The Hartree–Fock weight in the guanine radical cation, from energy moments

The guanine radical cation, C₅H₅N₅O⁺, has the SMILES Nc1nc2[nH]cnc2c(=O)[nH]1 when neutral, whose order numbers its heavy atoms. It is held planar, with these (y, z) in Å: N1 (0.53, 2.82), C2 (0.14, 1.55), N3 (1.13, 0.61), C4 (0.69, −0.63), N5 (1.43, −1.78), C6 (0.54, −2.82), N7 (−0.74, −2.42), C8 (−0.68, −1.09), C9 (−1.74, −0.09), O10 (−2.94, −0.25), N11 (−1.18, 1.24), H on N1 (1.53, 3.01), H on N1 (−0.11, 3.60). The other hydrogens lie on the outer bisectors, with N–H = 1.01 Å and C–H = 1.09 Å. Ĥ is the Coulomb Hamiltonian of 7 of its 13 valence π electrons (70 electrons in all are frozen) in 8 orbitals: π₄² π₅² π₆² π₇¹ of Hartree–Fock (ROHF) in 6-31G, and the 4 virtual π combinations closest to the STO-3G space. Its rounded integrals define a finite-basis problem, not the continuum one. Energies are in mEh, with totals counted from E(ROHF) = −538.872 Eh. The spin-averaged Fock levels are π₄ −636 (26% on N7), π₅ −618 (32% on N11), π₆ −607 (27% on N1), π₇ −361 (30% on C8), π₈ −3 (38% on C2), π₉ 15 (33% on C9), π₁₀ 84 (27% on C6) and π₁₁ 202 (23% on C8). Percentages are uncertified weights of orbitals on atoms and, below, of vectors in excitations i → a of the ROHF determinant (only the largest are listed).

ψ is the lowest of 2352 ²A″ states (in Cs), with energy E₀. Bound w = |⟨Φ|ψ⟩|², for the ROHF determinant Φ, from its Lanczos coefficients a_k (diagonal) and b_k, which encode its energy moments, and a sharp floor under the second level. Bounds are rounded outwards. Widths are taken from the printed bounds; other table entries, intermediate steps and diagnostics use unrounded values.

As exceptions, (V/D)², the share of the variance and the share of the slack come from the printed numbers.

The second ²A″ level (46% π₆ → π₇), rounded down, is β = 79. A verified Cholesky factorization of Ĥ − β plus a rank-one term proves that only ψ lies below it (this step needs the whole matrix, and is not timed below). So w is Φ's whole weight below 79. These are the heaviest excitations in ψ, each with the norm V and mean energy D of its part of ĤΦ, and the first-order weight (V/D)² (all uncertified):
excitation | coupling V | energy D | (V/D)² | weight in ψ
π₄ → π₇ | 0 | – | 0 | 0.0034
π₆ → π₉ | 20 | 449 | 0.0020 | 0.0029
π₅ → π₁₁ | 26 | 632 | 0.0017 | 0.0026
π₆² → π₉² | 39 | 941 | 0.0017 | 0.0019
π₄ π₅ → π₇ π₉ | 25 | 655 | 0.0015 | 0.0018

Their V² make up 9.0% of the variance, b₁² = 189.26². With a₁ = 0, Cantelli's inequality gives w ≥ 79²/(79² + 189.26²) ≈ 0.148. Next, a₂ = 912.21, so the Ritz values are 456.105 ∓ √(456.105² + 189.26²) = −37.71 and 949.92. As E₀ is below the first, averaging (Ĥ − 949.92)² in Φ gives w ≤ (189.26² + 949.92²)/987.63² ≈ 0.962 (Gauss). For the other side, the pivots of the Lanczos matrix minus β start from d₁ = −79, with d₂ = 912.21 − 79 + 189.26²/79 = 1286.6. Closing the chain with a* = β + b₂²/d₂ = 79 + 339.72²/1286.6 = 168.7 makes β an eigenvalue, with the levels −71.3, 79 and 1073.2 (Gauss–Radau) and the lowest eigenvector (1, −0.3766, 0.5331). No spectrum with these moments has less weight below β (Chebyshev–Markov–Stieltjes), so w ≥ 1/(1 + 0.3766² + 0.5331²) ≈ 0.701.

Repeating this for 10 steps (19 ms to find a_k and b_k), the lowest levels also enclose E₀ (Lehmann, Ritz). The last column uses the uncertified w = 0.93930:
k | a_k | b_k | d_k | a* | E₀ ≥ | E₀ ≤ | w ≥ | w ≤ | width/(1 − w)
1 | 0 | 189 | −79 | −374 | −453.5 | 0 | 0.148 | 1 | 14
2 | 912 | 340 | 1287 | 169 | −71.3 | −37.7 | 0.701 | 0.962 | 4.3
3 | 1276 | 623 | 1107 | 430 | −48.7 | −41.3 | 0.873 | 0.952 | 1.3
4 | 1459 | 756 | 1030 | 634 | −44.8 | −42.3 | 0.915 | 0.947 | 0.53
5 | 1710 | 843 | 1076 | 740 | −43.68 | −42.73 | 0.930 | 0.945 | 0.25
6 | 1659 | 876 | 919 | 914 | −43.36 | −42.91 | 0.9351 | 0.9426 | 0.12
7 | 1791 | 863 | 877 | 929 | −43.24 | −43.02 | 0.9371 | 0.9413 | 0.069
8 | 1826 | 904 | 897 | 990 | −43.19 | −43.08 | 0.9381 | 0.9404 | 0.038
9 | 1876 | 892 | 886 | 977 | −43.159 | −43.110 | 0.9386 | 0.9399 | 0.021
10 | 1953 | 857 | 976 | 831 | −43.146 | −43.123 | 0.93890 | 0.93954 | 0.011

At k = 3, 84% of the slack is in the lower bound, whose spectrum puts 0.086 at 79. The true second level has 6.0×10⁻⁶, and the heaviest excited levels have 0.0046 at 106 (43% π₅ → π₇), 0.0023 at 121 (55% π₄ → π₇) and 0.0030 at 484 (12% π₄ π₅ → π₇ π₉), uncertified. Lowering β to 18 or −19 would leave w ≥ 0.718 or 0.291. Knowing E₀ = −43.13 would give Eckart's w ≥ 79/122.13 ≈ 0.646, and Gordon's w ≤ 1/(1 + (43.13/189.26)²) ≈ 0.951, and then [0.909, 0.945] at k = 2, [0.931, 0.942] at k = 3 and [0.9365, 0.9407] at k = 4.